Certified bond orders and charges of an eight-site piece of the triangular lattice in the Hubbard model

The sites, with one orbital each, lie on a triangular grid:

 1   2   3
   4   5   6
     7   8

The 14 nearest-neighbour bonds are 1–2–3, 4–5–6, 7–8, 1–4, 2–4, 2–5, 3–5, 3–6, 4–7, 5–7, 5–8 and 6–8. The Hamiltonian is H = −Σ tᵢⱼhᵢⱼ + U Σ nᵢ↑nᵢ↓, where hᵢⱼ = Σσ (c†ᵢσ cⱼσ + h.c.) hops along a bond. The hopping tᵢⱼ is 0.3 on 2–4, and 1 on the other bonds, with U = 4.

Consider the lowest state of this finite lattice model with six electrons and total spin S = Sᶻ = 0, or the equal mixture if there are several. We bound its expectation values of 12 local operators X, such as h₁₂, n₃, n₁↑n₁↓ and S₁·S₂. A bond's order is ⟨hᵢⱼ⟩/2.

Bounds are rounded outwards (lower ones down, upper ones up, after a tiny safety margin that can shift even round values). Ratios and percentages come from the printed numbers.

The one-electron levels are −3.613, −1.377, −1.153, 0.293, 0.613, 1.324, 1.840 and 2.073, so six free electrons close a shell below a gap of 1.446. Site by site, the frontier orbitals are (0, 0.37, 0.54, −0.37, 0, 0.25, −0.54, −0.25) at −1.153 and (0.61, −0.09, −0.30, −0.09, −0.25, 0.43, −0.30, 0.43) at 0.293. A Lanczos vector of spin 0 over 3136 determinants shows that the lowest singlet has ⟨H⟩ ≤ −9.0617, against −7.8507 for the best determinant found, a correlation energy of 1.2110. So that singlet's ⟨X⟩ lies between the least and greatest values over all moments that obey its ceiling on ⟨H⟩, make ⟨A†B⟩ a positive semidefinite matrix, and have ⟨A†Z⟩ = 0 for Z = Σnᵢ − 6 and the total Sᶻ and S⁺. They are also invariant under spin rotations and the symmetry (2↔4, 3↔7, 6↔8). A and B run over 1, cᵢσ, nᵢ, nᵢ↑nᵢ↓, cᵢ↑cᵢ↓ and the spins Sᵢ and the families below, together with adjoints, spin-rotated images and i ↔ j.

level | added | moments | ⟨H⟩ ≥ | room under the ceiling | room/correlation energy | seconds for all X
1 | nᵢ↓cᵢ↑ on the 8 sites | 164 | −9.6921 | 0.6304 | 52% | 0.9
2 | Sᶻᵢcⱼ↑ + S⁻ᵢcⱼ↓ on the 14 bonds | 481 | −9.3189 | 0.2572 | 21% | 3.8
3 | Sᶻᵢcₖ↑ + S⁻ᵢcₖ↓ on the 12 pairs i, k two bonds apart; nᵢcⱼ↑ on the 14 bonds; c†c and cc on all 28 pairs (the D, Q and G conditions) | 1878 | −9.1554 | 0.0937 | 7.7% | 160
4 | stationarity conditions, ⟨[H, A†B]⟩ = 0, true of any eigenstate, for A and B of the form cᵢ↑ or nᵢ↓cᵢ↑ | 1891 | −9.1524 | 0.0907 | 7.5% | 150

Each end of each interval on ⟨X⟩ has its own verified certificate.

X | free electrons | level 1 | level 2 | level 3 | level 4 | symmetry-averaged trial state
h₁₂ | 1.168 | [0.37, 1.35] | [0.64, 1.25] | [0.812, 1.166] | [0.900, 1.074] | 1.017
h₂₃ | 1.146 | [0.27, 1.46] | [0.60, 1.33] | [0.761, 1.206] | [0.871, 1.093] | 1.002
h₂₄ | 0.500 | [−0.59, 1.23] | [−0.16, 0.96] | [0.085, 0.753] | [0.237, 0.591] | 0.443
h₂₅ | 0.569 | [0.01, 1.06] | [0.22, 0.90] | [0.356, 0.767] | [0.482, 0.643] | 0.562
h₃₅ | 0.764 | [0.23, 1.13] | [0.46, 0.96] | [0.568, 0.860] | [0.634, 0.777] | 0.716
h₁₂ − h₂₄ | 0.668 | [−0.44, 1.47] | [−0.02, 1.12] | [0.244, 0.906] | [0.411, 0.740] | 0.574
n₃ | 0.825 | [0.42, 1.06] | [0.59, 0.97] | [0.676, 0.904] | [0.748, 0.834] | 0.797
n₅ | 0.625 | [0.27, 1.10] | [0.39, 0.91] | [0.492, 0.802] | [0.608, 0.701] | 0.646
n₁↑n₁↓ | 0.139 | [−0.01, 0.28] | [0.000, 0.179] | [0.009, 0.124] | [0.036, 0.079] | 0.055
n₃↑n₃↓ | 0.170 | [−0.001, 0.188] | [0.013, 0.148] | [0.0327, 0.1186] | [0.0582, 0.0860] | 0.0755
S₁·S₂ | −0.128 | [−0.68, 0.68] | [−0.37, −0.02] | [−0.288, −0.103] | [−0.265, −0.122] | −0.196
S₂·S₄ | −0.023 | [−0.67, 0.67] | [−0.27, 0.14] | [−0.139, 0.073] | [−0.118, 0.061] | −0.015

Level 3 proves that ⟨h₁₂⟩ > ⟨h₂₄⟩ and that the interaction lowers ⟨n₁↑n₁↓⟩. No level proves that the interaction lowers ⟨S₁·S₂⟩, as in the trial state. Subtracting level 4's intervals of h₁₂ and h₂₄ would give [0.309, 0.837], 1.60 times as wide as bounding the difference itself. Stationarity narrows the intervals by 16% for S₂·S₄ up to 70% for n₅.

A worse trial state raises the ceiling. At level 3 the interval for h₂₄ then grows like this:

ceiling raised by | room | interval | width/√room
0 | 0.0937 | [0.085, 0.753] | 2.2
0.09 | 0.1837 | [−0.050, 0.878] | 2.2
0.3 | 0.3937 | [−0.268, 1.068] | 2.1
1 | 1.0937 | [−0.719, 1.411] | 2.0

From the first row to the third, the width goes as the room to the power 0.48, near the ½ expected if the least energy at fixed ⟨X⟩ is quadratic in ⟨X⟩.